Bounds on the charge gap of a C₁₁H₁₁ radical with one square in the Hubbard model

The molecule is C₁₁H₁₁, with the SMILES [CH2]C1=CC(=C(C=C)C=C)C1=C. Its 11 carbons, numbered in that order, have one π orbital each, and the 11 bonds are 1–2–…–7, 8–9, 10–11, 2–10, 4–10 and 5–8. The Hamiltonian is H = −t Σ hᵢⱼ + U Σ nᵢ↑nᵢ↓, where hᵢⱼ = Σσ (c†ᵢσ cⱼσ + h.c.) hops along a bond. Here t = 1 and U = 2, so energies are in units of t.

E(N) is the lowest energy of this finite lattice model with N π electrons and any spin. We bound Δ = E(12) + E(10) − 2E(11), the model's ionization energy less its electron affinity.

Bounds are rounded outwards (lower ones down, upper ones up). Differences and percentages come from the printed numbers.

The Hückel levels are ±2.4087, ±1.7659, ±1, ±0.8141, ±0.6458 and 0, so 11 free electrons leave an open shell, with one in the orbital at 0. Atom by atom, the frontier orbital is (0.45, 0, −0.45, 0, 0.45, 0, −0.45, 0, −0.45, 0, 0) at 0. The graph is bipartite, so particle–hole symmetry gives E(12) = E(10) + 2.

energy | N = 10 | N = 11 | N = 12 | second difference
free electrons | −13.2690 | −13.2690 | −13.2690 | 0.0000
least interaction energy | 0 | 0 | 2 | 2
best determinant found (upper bounds) | −8.706 | −8.059 | −6.706 | 0.706
Lanczos vector (upper bounds) | −9.564 | −8.819 | −7.564 | 0.510

The Lanczos vectors have spins 0, 1/2 and 0. To prove Δ > 0, lower bounds on E(10) and E(12) must add up to more than 2×(−8.819) = −17.638. For each N we minimize ⟨H⟩ over moments for which ⟨A†B⟩ is a positive semidefinite matrix and ⟨A†(Σnᵢ − N)⟩ = 0, averaging over the symmetry (6↔8, 7↔9), and verify the dual solution in interval arithmetic. For N = 11 every multiplet has a member with total Sᶻ = ½, so that is fixed too. Rung 0 draws A and B from 1, cᵢσ, nᵢ, nᵢ↑nᵢ↓, cᵢ↑cᵢ↓ and the spins Sᵢ, and each later rung adds a family, all together with adjoints, spin-rotated images and i ↔ j.

rung | added | most moments | seconds | E(10) ≥ | E(11) ≥ | E(12) ≥ | Δ ≥ | Δ ≤
0 | – | 328 | 0.4 | −13.269 | −13.269 | −11.269 | −6.900 | 9.410
1 | nᵢ↓cᵢ↑ on the 11 atoms | 443 | 0.5 | −10.085 | −9.264 | −8.085 | −0.532 | 1.400
2 | Sᶻᵢcⱼ↑ + S⁻ᵢcⱼ↓ on the 11 bonds | 878 | 2.4 | −9.788 | −9.004 | −7.788 | 0.062 | 0.880
3 | Sᶻᵢcₖ↑ + S⁻ᵢcₖ↓ on the 13 pairs i, k two bonds apart | 1734 | 13 | −9.699 | −8.933 | −7.699 | 0.240 | 0.738
4 | nᵢcⱼ↑ on the 11 bonds | 2614 | 34 | −9.673 | −8.919 | −7.673 | 0.292 | 0.710
5 | c†ᵢσ cⱼσ′ and cᵢσ cⱼσ′ on the 11 bonds | 3058 | 49 | −9.671 | −8.914 | −7.671 | 0.296 | 0.700
6 | c†ⱼ↓cᵢ↑cᵢ↓ on the 11 bonds | 4102 | 104 | −9.634 | −8.884 | −7.634 | 0.370 | 0.640

Rung 2 is the first to prove Δ > 0. By the last, 11 electrons are favoured over both 10 and 12 for every chemical potential between −8.819 + 9.634 = 0.815 and −7.634 + 8.819 = 1.185. Rung 5 shows that the determinants' 0.706 is too high. The last brackets on the three energies are 0.070, 0.065 and 0.070 wide, which makes that on Δ 0.270 wide, or 53% of the trial states' |Δ|.

Rung 4 gives these bounds when it is told less about the sector.

rung 4 with | E(10) ≥ | E(11) ≥ | E(12) ≥ | Δ ≥ | Δ ≤
no condition on Sᶻ | −9.673 | −8.968 | −7.673 | 0.292 | 0.808
only ⟨Σnᵢ⟩ = N | −9.673 | −8.968 | −7.673 | 0.292 | 0.808

These are some of the last rung's uncertified moments, with the symmetry-averaged trial states' in brackets.

moment | N = 10 | N = 11 | N = 12
⟨n₁⟩ | 0.885 (0.877) | 1.000 (1.000) | 1.115 (1.123)
⟨n₂⟩ | 0.937 (0.945) | 1.000 (1.000) | 1.063 (1.055)
⟨n₃⟩ | 0.851 (0.853) | 1.000 (1.000) | 1.149 (1.147)
⟨n₄⟩ | 0.914 (0.925) | 1.000 (1.000) | 1.086 (1.075)
⟨n₅⟩ | 0.830 (0.810) | 1.000 (1.000) | 1.170 (1.190)
⟨n₆⟩ | 0.940 (0.940) | 1.000 (1.000) | 1.060 (1.060)
⟨n₇⟩ | 0.884 (0.871) | 1.000 (1.000) | 1.116 (1.129)
Σ⟨nᵢ↑nᵢ↓⟩ | 1.375 (1.438) | 1.708 (1.760) | 2.375 (2.438)

For other values of U rung 3 gives:

U | E(10) | E(11) | E(12) | Δ ≥ | trial Δ | Δ ≤
1 | [−11.240, −11.200] | [−10.848, −10.807] | [−10.240, −10.200] | 0.134 | 0.214 | 0.296
4 | [−7.678, −7.333] | [−6.282, −6.083] | [−3.678, −3.333] | 0.810 | 1.500 | 1.898
8 | [−5.754, −5.209] | [−3.678, −3.515] | [2.246, 2.791] | 3.522 | 4.612 | 4.938
16 | [−4.420, −3.815] | [−1.920, −1.843] | [11.580, 12.185] | 10.846 | 12.056 | 12.210